Moment hierarchy for the mixed-field Ising antiferromagnet on the star lattice with centred triangles, J = (1, 1, 1), g = 2, h = 1.5

Spins 1/2 with Pauli matrices X, Y, Z sit on the infinite star lattice with centred triangles. Its 2D cell has eight sites (A1 to A6, B1, B2), and A6(0,−1) is A6 shifted by (0,−1) cells. Each cell's 15 bonds form three symmetry classes:
class 1, J₁ = 1: A1–A2, A1–A3, A2–A3, A4–A5, A4–A6, A5–A6 (making triangles)
class 2, J₂ = 1: A1–A6(0,−1), A2–A4, A3–A5(−1,0) (making dimers)
class 3, J₃ = 1: A1–B1, A2–B1, A3–B1, A4–B2, A5–B2, A6–B2 (spokes, making three-arm stars)
H = Σ J ZᵢZⱼ − h Σ Xᵢ − g Σ Zᵢ counts each bond once, with g = 2 and h = 1.5. Bound the ground-state energy per site, e.

Bounds and proved ranges are rounded outwards (lower ends down, upper ends up), and a tiny safety margin can shift even round values. Gaps and percentages come from the printed numbers.

Let z₁, z₂, z₃ be the means of ⟨ZZ⟩ over each class, x(A), x(B) those of ⟨X⟩ over each letter's sites and m(A), m(B) those of ⟨Z⟩ over each letter's sites. Then e = 0.75 z₁ + 0.375 z₂ + 0.75 z₃ − 1.125 x(A) − 0.375 x(B) − 1.5 m(A) − 0.5 m(B). A site's X term anticommutes with its half of its bonds plus its Z term, of norm 4 at an A site and 3.5 at a B site. Their squares add, so e ≥ −(3/4)√(1.5² + 4²) − (1/4)√(1.5² + 3.5²) ≥ −4.1560.

Any state bounds e from above. These repeat a unit along the given cell vectors, perhaps with commuting or disjoint gates on top, so that interval arithmetic can evaluate them on the infinite lattice.
optimized unit | repeated by | e ≤
eight unentangled spins | (1,0) (0,1) | −1.8953
eight spins with 15 commuting gates exp(−iθSᶻSᶻ), one a bond, in local axes | (1,0) (0,1) | −2.0291
one 16-site cluster | (1,0) (1,−2) | −2.0224
one 16-site cluster joined by three 4-site gates | (1,0) (1,−2) | −2.0461

The matrix ⟨P†Q⟩ over any list of operators is positive semidefinite in every state. A ground state averaged over symmetries keeps its energy, so entries can be equated under translations and 12 point operations, and many vanish or coincide by spin symmetries and time reversal. Optimizing over the remaining entries, or moments, is a semidefinite program, whose dual certificate is verified in interval arithmetic. Lists are centred on A1 and B1, with 1 included, and reach is the sum of an operator's sites' distances from the centre, in bonds. For example, with A1, A2, A6(0,−1), B1 as sites 0 to 3, the matrix's real part includes
P \ Q | Z₀ | Z₁ | Z₂ | Z₃ | iY₀
Z₀ | 1 | z₁ | z₂ | z₃ | x(A)
Z₁ | z₁ | 1 | ⟨Z₁Z₂⟩ | z₃ | 0
Z₂ | z₂ | ⟨Z₁Z₂⟩ | 1 | ⟨Z₂Z₃⟩ | 0
Z₃ | z₃ | z₃ | ⟨Z₂Z₃⟩ | 1 | 0
iY₀ | x(A) | 0 | 0 | 0 | 1

rung | operators added (how many at each centre) | moments | e ≥ | relative gap to −2.0461 | seconds
1 | X, Y, Z to reach 1 (15+12); H's own bond strings to reach 1 (4+3) | 38 | −2.0723 | 1.3% | <0.1
2 | X, Y, Z to reach 3 (54+48); H's own bond strings to reach 3 (12+9) | 220 | −2.0599 | 0.67% | <0.1
3 | other Pauli strings on bonds to reach 2 (56+48) | 634 | −2.0493 | 0.16% | 0.5
4 | products of spins two steps apart to reach 2 (72+27) | 1378 | −2.0485 | 0.12% | 2
5 | X, Y, Z to reach 4 (84+66); H's own bond strings to reach 6 (29+27); other Pauli strings on bonds to reach 4 (120+72); products of spins two steps apart to reach 3 (108+81) | 4358 | −2.0481 | 0.098% | 27
Three-spin products live on connected triples.

Starting from rung 4's −2.0485, each group of operators is either dropped or extended by one shell, and the extensions' gains were used to choose rung 5:
operators | e ≥ if dropped | next reach (how many) | moments | e ≥ if extended
X, Y, Z | −2.0505 | 4 (84+66) | 1973 | −2.0483
H's own bond strings | −2.0487 | 4 (15+9) | 1457 | −2.0485
other Pauli strings on bonds | −2.0526 | 3 (96+72) | 2014 | −2.0483
products of spins two steps apart | −2.0493 | 3 (108+81) | 1738 | −2.0484
three-spin products | absent | 2 (162+81) | 2208 | −2.0483
Dropping other Pauli strings on bonds costs most, 0.0041 or 171% of that rung's gap.

Rung 5 raises the −4.1560 found by hand to −2.0481, with a separate certificate that isn't printed. So −2.0481 ≤ e ≤ −2.0461. Diagonalizing 16 sites with periods (1,0) (1,−2) gives an uncertified −2.0493, which the lower bound rules out for the infinite lattice. Minimizing and maximizing a mean under rung 4 and e ≤ −2.0461 bounds it too.
symmetry-averaged mean | rung 5, uncertified | best trial state | proved range
z₁ | −0.092 | −0.084 | −0.135 to −0.049
z₂ | −0.197 | −0.184 | −0.266 to −0.134
z₃ | 0.039 | 0.036 | not run
x(A) | 0.866 | 0.870 | not run
x(B) | 0.804 | 0.805 | not run
m(A) | 0.263 | 0.266 | not run
m(B) | 0.531 | 0.525 | 0.440 to 0.619
ZZ on A1–B2(0,−1) (2 steps) | 0.175 | not run | 0.131 to 0.217
ZZ on A1–A4 (2 steps) | 0.134 | not run | 0.102 to 0.172
ZZ on A1–B2 (3 steps) | 0.132 | not run | 0.088 to 0.169
ZZ on A1–A5 (3 steps) | 0.050 | not run | not run
ZZ on A1–B1(0,−1) (4 steps) | 0.141 | not run | not run

At other values of h, rung 4 and a state with commuting gates, its repeating unit and angles chosen afresh for each row, give these bounds, beside some of the rung's uncertified means:
h | e ≥ | e ≤ | relative gap | x(A) | x(B) | ZZ on A1–B2(0,−1)
0 | −1.1251 | −1.1249 | 0.018% | 0.00 | 0.00 | 0.14
0.5 | −1.3185 | −1.2921 | 2.0% | 0.57 | 0.40 | 0.18
1 | −1.6443 | −1.6055 | 2.4% | 0.78 | 0.68 | 0.19
2 | −2.4850 | −2.4743 | 0.43% | 0.90 | 0.86 | 0.15
2.5 | −2.9376 | −2.9310 | 0.23% | 0.92 | 0.89 | 0.12
3.5 | −3.8687 | −3.8657 | 0.078% | 0.95 | 0.93 | 0.09